Heisenberg wheel of six spins with a staggered mode

With Pauli matrices X, Y, Z, and no cut-off on the quanta, whose energy is the unit,
H = h + a†a + gV(a + a†), g = 0.3,
h = 0.5(X₁X₂ + Y₁Y₂ + Z₁Z₂ + X₁X₃ + Y₁Y₃ + Z₁Z₃ + X₁X₄ + Y₁Y₄ + Z₁Z₄ + X₁X₅ + Y₁Y₅ + Z₁Z₅ + X₁X₆ + Y₁Y₆ + Z₁Z₆ + X₂X₃ + Y₂Y₃ + Z₂Z₃ + X₂X₆ + Y₂Y₆ + Z₂Z₆ + X₃X₄ + Y₃Y₄ + Z₃Z₄ + X₄X₅ + Y₄Y₅ + Z₄Z₅ + X₅X₆ + Y₅Y₆ + Z₅Z₆),
V = Z₁ − Z₂ − Z₃ − Z₄ − Z₅ − Z₆.
Enclose the lowest energy E.

Bounds are rounded outwards (lower ones down, upper ones up). Gaps come from the printed numbers.

h has the lowest level −5.236. With |A|² = A†A, dropping |a + gV|² leaves h − 0.09V² ≥ −5.597, where
V² = 6 − 2(Z₁Z₂ + Z₁Z₃ + Z₁Z₄ + Z₁Z₅ + Z₁Z₆ − Z₂Z₃ − Z₂Z₄ − Z₂Z₅ − Z₂Z₆ − Z₃Z₄ − Z₃Z₅ − Z₃Z₆ − Z₄Z₅ − Z₄Z₆ − Z₅Z₆).
The bound ignores the commutators
C = [h, V] = 2i(X₁Y₂ − Y₁X₂ + X₁Y₃ − Y₁X₃ + X₁Y₄ − Y₁X₄ + X₁Y₅ − Y₁X₅ + X₁Y₆ − Y₁X₆),
D = [V, C] = −8(X₁X₂ + Y₁Y₂ + X₁X₃ + Y₁Y₃ + X₁X₄ + Y₁Y₄ + X₁X₅ + Y₁Y₅ + X₁X₆ + Y₁Y₆),
C†C = 40 − 8(Z₁Z₂ + Z₁Z₃ + Z₁Z₄ + Z₁Z₅ + Z₁Z₆ − X₂X₃ − Y₂Y₃ − X₂X₄ − Y₂Y₄ − X₂X₅ − Y₂Y₅ − X₂X₆ − Y₂Y₆ − X₃X₄ − Y₃Y₄ − X₃X₅ − Y₃Y₅ − X₃X₆ − Y₃Y₆ − X₄X₅ − Y₄Y₅ − X₄X₆ − Y₄Y₆ − X₅X₆ − Y₅Y₆).

Eigenstates have ⟨[H, Va]⟩ = ⟨(C − V)a − gV²⟩ = 0. Adding cg times this and its adjoint turns the square into |a + g(1 − c)V − gcC|², and leaves h − g²[(1 + c²)V² − c(1 − c)D + c²C†C]. Its lowest level, a lower bound on E for any c, is at least −5.485 at c = 0.1, −5.453 at 0.15, −5.438 at 0.2, −5.439 at 0.25 and −5.456 at 0.3 (near the best of eleven values tried, 20 ms in all). For c = 0.2 the operator is
h − 0.0936V² + 0.0144D − 0.0036C†C = −0.7056 + 0.3848(X₁X₂ + Y₁Y₂ + X₁X₃ + Y₁Y₃ + X₁X₄ + Y₁Y₄ + X₁X₅ + Y₁Y₅ + X₁X₆ + Y₁Y₆) + 0.716(Z₁Z₂ + Z₁Z₃ + Z₁Z₄ + Z₁Z₅ + Z₁Z₆) + 0.4712(X₂X₃ + Y₂Y₃ + X₂X₆ + Y₂Y₆ + X₃X₄ + Y₃Y₄ + X₄X₅ + Y₄Y₅ + X₅X₆ + Y₅Y₆) + 0.3128(Z₂Z₃ + Z₂Z₆ + Z₃Z₄ + Z₄Z₅ + Z₅Z₆) − 0.0288(X₂X₄ + Y₂Y₄ + X₂X₅ + Y₂Y₅ + X₃X₅ + Y₃Y₅ + X₃X₆ + Y₃Y₆ + X₄X₆ + Y₄Y₆) − 0.1872(Z₂Z₄ + Z₂Z₅ + Z₃Z₅ + Z₃Z₆ + Z₄Z₆).

The adiabatic bound works with the coordinate q = (a + a†)/2 instead. The zero-point energy of an oscillator of frequency κ gives a†a ≥ (1 − κ²)q² − (1 − κ)/2, and what is left can be minimized at each q. The lowest level of h + 0.6qV is concave in q, so it lies above its chords, and its slope is at most 3.6 in size. At q = 0, ±0.4, …, ±2.4 it is at least −5.237, −5.346, −5.623, −6.051, −6.934, −7.834, −9.128. With κ = 0.55 the worst piece is −5.237 − 0.2725q + 0.6975q² − 0.225, at q ≈ 0.195, so E ≥ −5.489. A finer and wider grid gives −5.463 at κ = 0.55, and a coherent state at q = 0 gives E ≤ −5.236.

Ritz gives −5.351 with 1 quantum, −5.3650 with 2 and −5.366843 with 4. From below, E ≥ x if every 64×64 pivot Fₙ = h + n − x − (n + 1)g²VFₙ₊₁⁻¹V is positive, where a completed square shows Fₙ ≥ n/2 for large n. With that and Ritz at 23 quanta, E is in [−5.3668537, −5.3668536] (90 ms). Relative to the shift from h's level (≈ 0.131) the gaps are 176% (square), 54% (commutator) and 73% (adiabatic).

uncertified means | h | V² | D | C†C
lowest level at c = 0 | −5.24 | 4.00 | 16.00 | 16.00
at c = 0.2 | −5.24 | 4.00 | 16.00 | 16.00
Ritz state, with ⟨a†a⟩ ≈ 0.064 | −5.15 | 4.00 | 14.55 | 16.00

As g varies, with the lower bounds on the left:
g | square | commutator (c) | adiabatic (κ) | E | coherent state
0.075 | −5.259 | −5.249 (0.2) | −5.252 (0.97) | [−5.244, −5.243] | −5.236
0.15 | −5.327 | −5.287 (0.2) | −5.287 (0.9) | [−5.267, −5.266] | −5.236
0.225 | −5.439 | −5.350 (0.2) | −5.362 (0.75) | [−5.307, −5.306] | −5.236
0.3 | −5.597 | −5.438 (0.2) | −5.463 (0.55) | [−5.367, −5.366] | −5.236
0.45 | −7.748 | −7.680 (0.05) | −8.140 (0.05) | [−7.653, −7.652] | −7.645
0.6 | −13.276 | −13.218 (0.03) | −13.694 (0) | [−13.196, −13.195] | −13.187